Anticommutation bounds for the Γ model on a ring of 9

With Pauli matrices X, Y, Z on 9 sites, H is the sum of
−YᵢZⱼ − ZᵢYⱼ on i–j = 1–9, 4–5
−XᵢZⱼ − ZᵢXⱼ on i–j = 2–3, 5–6, 7–8
−XᵢYⱼ − YᵢXⱼ on i–j = 1–2, 3–4, 6–7, 8–9
Bound its lowest eigenvalue E₀.

Bounds, including those on the stars' eigenvalues, are rounded outwards (lower ones down, upper ones up). Percentages come from the printed bounds.

The 18 terms alone give E₀ ≥ −18×1 = −18. If strings P anticommute in pairs, (Σ cP)² = Σ c². Split H into such groups, and add up their minima:
  −Y₁Z₉ − X₈Y₉ ≥ −√2
  −Z₁Y₉ − Y₁X₂ ≥ −√2
  −Y₄Z₅ − X₅Z₆ ≥ −√2
  −Z₄Y₅ − X₃Y₄ ≥ −√2
  −X₂Z₃ − Y₃X₄ ≥ −√2
  −Z₂X₃ − X₁Y₂ ≥ −√2
  −Z₅X₆ − Y₆X₇ ≥ −√2
  −X₇Z₈ − X₆Y₇ ≥ −√2
  −Z₇X₈ − Y₈X₉ ≥ −√2
So E₀ ≥ −9×√2 ≥ −12.728.

Or split H into stars, each with half of each of one site's bonds. Their lowest eigenvalues are at least −1.367 for {1…9}, so E₀ ≥ −12.303.

From above, take a stabilizer state with Y₄Z₅ = Z₄Y₅ = X₂Z₃ = Z₂X₃ = X₆Y₇ = Y₆X₇ = X₈Y₉ = Y₈X₉ = +1. The other 10 terms average 0, as each anticommutes with one of these (Y₁Z₉ with X₈Y₉, Z₁Y₉ with Y₈X₉, X₅Z₆ with Y₄Z₅, Z₅X₆ with Z₄Y₅, X₇Z₈ with X₆Y₇, Z₇X₈ with X₆Y₇, X₁Y₂ with X₂Z₃, Y₁X₂ with Z₂X₃, …). So E₀ ≤ −8×1 = −8.

Diagonalization certifies −10.80120 ≤ E₀ ≤ −10.80119. Relative to that upper bound, the groups are 18% off, the stars 14% and the stabilizer state 26%. A moment bound minimizes ⟨H⟩ requiring only ⟨O†O⟩ ≥ 0, for O in the span of 1 and:
  the 27 single Paulis (180 moments after symmetry): no gain over −18
  the 18 terms, knowing only which anticommute (Lovász): E₀ ≥ −12.530, 16% off
  the terms, with their true products (144 moments): E₀ ≥ −12.530, 16% off
  + all strings on a site or bond (1287 moments, 0.9 s): E₀ ≥ −11.218, 3.9% off
  + products of touching terms (1834 moments, 2 s): E₀ ≥ −11.100, 2.8% off
  + products of any two terms (4212 moments, 19 s): E₀ ≥ −10.917, 1.1% off

Uncertified means of each type of term:
term | Lovász | last relaxation | a ground state
YZ | 0.698 | 0.669 | 0.663
ZY | 0.694 | 0.561 | 0.553
XZ | 0.695 | 0.567 | 0.566
ZX | 0.697 | 0.648 | 0.639
XY | 0.697 | 0.632 | 0.621
YX | 0.695 | 0.571 | 0.568